Effective mass along ∇z from the ground state's density, in a tetragonal lattice with space group P4₂nm

In the infinite continuum, H = −∇² + (∇²√ρ)/√ρ has ground state √ρ, where

ρ = 1 + 0.25 C₁ + 0.2 C₂ + 0.35 C₃
C₁ = cos x cos z + cos y cos z
C₂ = cos x sin z + cos y sin z
C₃ = sin x sin y sin z

The coordinates are the phases of the reciprocal basis vectors, in which ∇² = ∂x² + ∂y² + 0.75∂z². For small k along ∇z the lowest band is φ|k|². Bound φ = m/m*, which is also a mean-field condensate's superfluid fraction at this density.

Bounds are rounded outwards (lower ones down, upper ones up). Percentages come from the printed numbers.

For periodic u, the state √ρ exp(iκ(z + u)) has energy κ²J, where J = ⟨ρ|∇(z + u)|²⟩ is a mean over the cell. The best u is exact to order κ², so φ = min J/0.75. Subdividing the cell proves 0.35 ≤ ρ ≤ 1.65, so φ ≥ 0.35. By Cauchy–Schwarz, any conserved current also gives a lower bound. A uniform one gives φ ≥ 1/⟨1/ρ⟩ ≥ 0.92, and straight streamlines (Leggett) the mean of each line's harmonic mean, φ ≥ 0.92. At fixed z, ρ averages to 1, so no u(z) improves on φ ≤ 1.

Any u has a residual r = ∇·ρ∇(z + u), and correcting it would lower J by exactly ⟨r (−∇·ρ∇)⁻¹ r⟩. Replacing ρ there by its extremes puts the minimum between J − R/0.35 and J − R/1.65, where R = ⟨r (−∇²)⁻¹ r⟩. These 15 waves are needed, with −∇²f = tf:

wave | t | mean square
f₁ = cos x cos z + cos y cos z | 1.75 | 1/2
f₂ = cos x sin z + cos y sin z | 1.75 | 1/2
f₃ = sin x sin y cos z | 2.75 | 1/8
f₄ = cos x cos y | 2 | 1/4
f₅ = cos 2z | 3 | 1/2
f₆ = sin 2z | 3 | 1/2
f₇ = cos 2x + cos 2y | 4 | 1
f₈ = sin 2x sin y + sin x sin 2y | 5 | 1/2
f₉ = cos x cos y cos 2z | 5 | 1/8
f₁₀ = cos x cos y sin 2z | 5 | 1/8
f₁₁ = cos 2x cos 2z + cos 2y cos 2z | 7 | 1/2
f₁₂ = cos 2x sin 2z + cos 2y sin 2z | 7 | 1/2
f₁₃ = sin 2x sin y cos 2z + sin x sin 2y cos 2z | 8 | 1/4
f₁₄ = sin 2x sin y sin 2z + sin x sin 2y sin 2z | 8 | 1/4
f₁₅ = cos 2x cos 2y sin 2z | 11 | 1/8

∇z·∇C₁ = −0.75 f₂, ∇z·∇C₂ = 0.75 f₁ and ∇z·∇C₃ = 0.75 f₃. So u = 0 has r = 0.15 f₁ − 0.1875 f₂ + 0.2625 f₃ and R = 0.15²×(1/2)/1.75 + 0.1875²×(1/2)/1.75 + 0.2625²×(1/8)/2.75 ≈ 0.01961, giving 0.925 ≤ φ ≤ 0.985. Next vary u in f₁, f₂ and f₃.

−∇·(C₁∇f₁) = f₄ + (3/4) f₅ + (1/2) f₇ + (5/2) f₉ + (7/8) f₁₁
−∇·(C₂∇f₁) = (3/4) f₆ + (5/2) f₁₀ + (7/8) f₁₂
−∇·(C₃∇f₁) = (7/8) f₁₄
−∇·(C₁∇f₂) = (3/4) f₆ + (5/2) f₁₀ + (7/8) f₁₂
−∇·(C₂∇f₂) = f₄ − (3/4) f₅ + (1/2) f₇ − (5/2) f₉ − (7/8) f₁₁
−∇·(C₃∇f₂) = (1/2) f₈ − (7/8) f₁₃
−∇·(C₁∇f₃) = (3/4) f₈ + (9/8) f₁₃
−∇·(C₂∇f₃) = (9/8) f₁₄
−∇·(C₃∇f₃) = (3/16) f₆ − (7/16) f₁₂ + (11/16) f₁₅

With coefficients c₁, c₂ and c₃, J = 0.75 − 0.15 c₁ + 0.1875 c₂ − 0.065625 c₃ + 0.875 c₁² + 0.875 c₂² + 0.34375 c₃². Near its minimum, u = 0.09 f₁ − 0.11 f₂ + 0.1 f₃ has J ≈ 0.73043 and
r = −0.0075 f₁ + 0.005 f₂ − 0.0125 f₃ − 0.0005 f₄ − 0.033375 f₅ + 0.0005625 f₆ − 0.00025 f₇ + 0.0005 f₈ − 0.11125 f₉ + 0.02375 f₁₀ − 0.0389375 f₁₁ + 0.023625 f₁₂ − 0.0618125 f₁₃ − 0.0500625 f₁₄ − 0.0240625 f₁₅.
Then R ≈ 0.000892 (its largest parts being 35% from f₉, 21% from f₅ and 13% from f₁₃), so 0.9705 ≤ φ ≤ 0.9732. The best u has the symmetry of ∇z·∇ρ, and all such waves up to a cutoff give:

symmetrized waves in u | J/0.75 ≤ | φ ≥ | φ ≤ | width/(1 − φ) | time
5 with t ≤ 2.75 | 0.9739 | 0.9708 | 0.9733 | 9.1% | 1 ms
13 with t ≤ 5.75 | 0.9733 | 0.9718 | 0.9730 | 4.4% | 0.8 ms
31 with t ≤ 11 | 0.972691 | 0.972584 | 0.972669 | 0.31% | 0.9 ms
72 with t ≤ 20 | 0.9726476 | 0.9726426 | 0.9726465 | 0.014% | 6 ms
163 with t ≤ 37 | 0.97264542 | 0.97264526 | 0.97264539 | 0.00048% | 10 ms

So 1.02812392 ≤ m*/m ≤ 1.02812407. Second order in ρ − 1 gives 1 − 0.01961/0.75, which is provably too high, by about 4.4% of 1 − φ. Along ∇x, φ lies in [0.9789, 0.9790], so that direction is lighter.

Changing the modulation gives:

ρ | second order | certified φ
1 + 0.125 C₁ + 0.1 C₂ + 0.175 C₃ | 0.9935 | [0.9933, 0.9934]
1 + 0.2 C₂ + 0.35 C₃ | 0.9873 | [0.9869, 0.9870]
1 + 0.25 C₁ + 0.35 C₃ | 0.9824 | [0.9819, 0.9820]
1 + 0.25 C₁ + 0.2 C₂ | 0.9780 | [0.9771, 0.9772]